Bounds on ground-state correlations in the extended Hubbard model on the square lattice at n = 1

Spin-½ electrons move on an infinite two-dimensional lattice. The bond vectors, in the lattice basis, are (1,0), (0,1). Each site has four bonds.

  H = Σ_bonds [−t T_ij + V q_i q_j] + Σ_sites (U/2) q_i²,

with T_ij = Σ_σ (c†_iσ c_jσ + h.c.) and q_i = n_i − 1. Here t = 1, V = 3 and U = 4. There is n = 1 electron per site, and e is the ground-state energy per site. What can be proved about ⟨q(00)²⟩ and ⟨S(00)·S(01)⟩, with S_i the spin at i, and about other local means, in any ground state averaged over the translations and point symmetries of H? Sites are named by position, so 10 is the site at (1,0).

Bounds and proved ranges are rounded outwards (lower ends down, upper ends up). Percentages and ratios come from the printed numbers.

Averaging also over spin rotations and the particle–hole symmetry changes none of the means bounded here. The state's expectation values (moments) have the given density, and obey four more kinds of constraint. Minimizing and maximizing a mean over all symmetric moments that do so is a semidefinite program, whose dual certifies the range.

Positivity: ⟨O†O⟩ ≥ 0 for every O on one bond, and for all linear combinations of the following. Operators are taken from windows: those of radius 0 to 3, counted in bonds, around the site 00 hold 1, 5, 13 and 25 sites. The largest supplies c_i; b_i. That of radius 2 supplies S_i; {n_i, n_i²}; c_i c_i; c†_i c_j; c_i c_j; q_i c_j; S_i c_j; c†_i c_j c_j; S_i S_j; S_i b_j. Here a pair i, j is a bond; b_iσ = (2n_i,−σ − 1)c_iσ. Adjoints and all spin components are included. Positivity is also imposed for all O on the sites 00 01 10 11. These involve 598 moments and give e ≥ −4.2558.

Energy: a ground state lies below every trial state. Uncorrelated sites, filled at random so as to minimize just the on-site terms, have energy 0. A Hartree–Fock state in a doubled cell (densities that differ by up to 1.95 on equivalent sites) gives e ≤ −4.2306. Separate strips holding 7/8 of the bonds, in matrix-product states of bond dimension 50, give e ≤ −3.4945. So the moments' energy is held below −4.2306.

Stationarity: ⟨[H, O]⟩ = 0 for every number-conserving O. A search among O of low degree gave one independent equation with no new moments, raising the bound to −4.2546.

Stability: the state is a ground state of H − μN for some chemical potential μ, so ⟨O†[H − μN, O]⟩ ≥ 0. This is imposed for linear combinations of one-site operators from the window of radius 2. Particle–hole symmetry allows μ = 0, so they may add or remove particles. For Hermitian O it is the sum rule ⟨[O, [H, O]]⟩ ≥ 0:
  O = q(00) gives 4⟨T(00,01)⟩ ≥ 0.

The table has the proved ranges as constraints are added, and then as some are weakened again.
constraints | ⟨q(00)²⟩ | ⟨S(00)·S(01)⟩ | seconds
single bonds and energy | 0.2239 to 0.9992 | −0.5821 to 0.0310 | <0.1
positivity and energy | 0.9448 to 0.9851 | −0.0116 to −0.0022 | 11
+ stationarity | 0.9625 to 0.9781 | −0.0090 to −0.0025 | 11
+ stability | 0.9625 to 0.9781 | −0.0090 to −0.0025 | 11
no energy ceiling | 0.0341 to 0.9993 | −0.3077 to 0.2313 | 10
no energy ceiling and no stability | 0.0000 to 1.0000 | −0.3096 to 0.2500 | 7
For ⟨q(00)²⟩, stationarity narrows the range by 61%. With no ceiling it is 62 times as wide. For ⟨S(00)·S(01)⟩, stationarity narrows the range by 31%. With no ceiling it is 83 times as wide.

With all constraints, and P_ij = c†_i↑ c†_i↓ c_j↓ c_j↑ + h.c., the proved ranges are these, beside uncertified values.
mean | bonds apart | proved range | best trial state
⟨q(00)²⟩ | 0 | 0.9625 to 0.9781 | 0.9740
⟨T(00,01)⟩ | 1 | 0.200 to 0.267 | 0.226
⟨S(00)·S(01)⟩ | 1 | −0.0090 to −0.0025 | −0.0048
⟨S(00)·S(11)⟩ | 2 | −0.008 to 0.006 | −0.00006
⟨S(00)·S(20)⟩ | 2 | −0.010 to 0.010 | −0.00001
⟨q(00) q(01)⟩ | 1 | −0.965 to −0.937 | −0.954
⟨q(00) q(20)⟩ | 2 | 0.922 to 0.964 | 0.948
⟨q(00) q(11)⟩ | 2 | 0.924 to 0.961 | 0.948
⟨P(00,01)⟩ | 1 | −0.050 to 0.071 | 0.006

The sign of the spin correlation is antiferromagnetic for ⟨S(00)·S(01)⟩, and left open for ⟨S(00)·S(11)⟩ and ⟨S(00)·S(20)⟩. The energy itself is known to 0.57% of the 4.2306 gained over the uncorrelated sites: −4.2546 ≤ e ≤ −4.2306.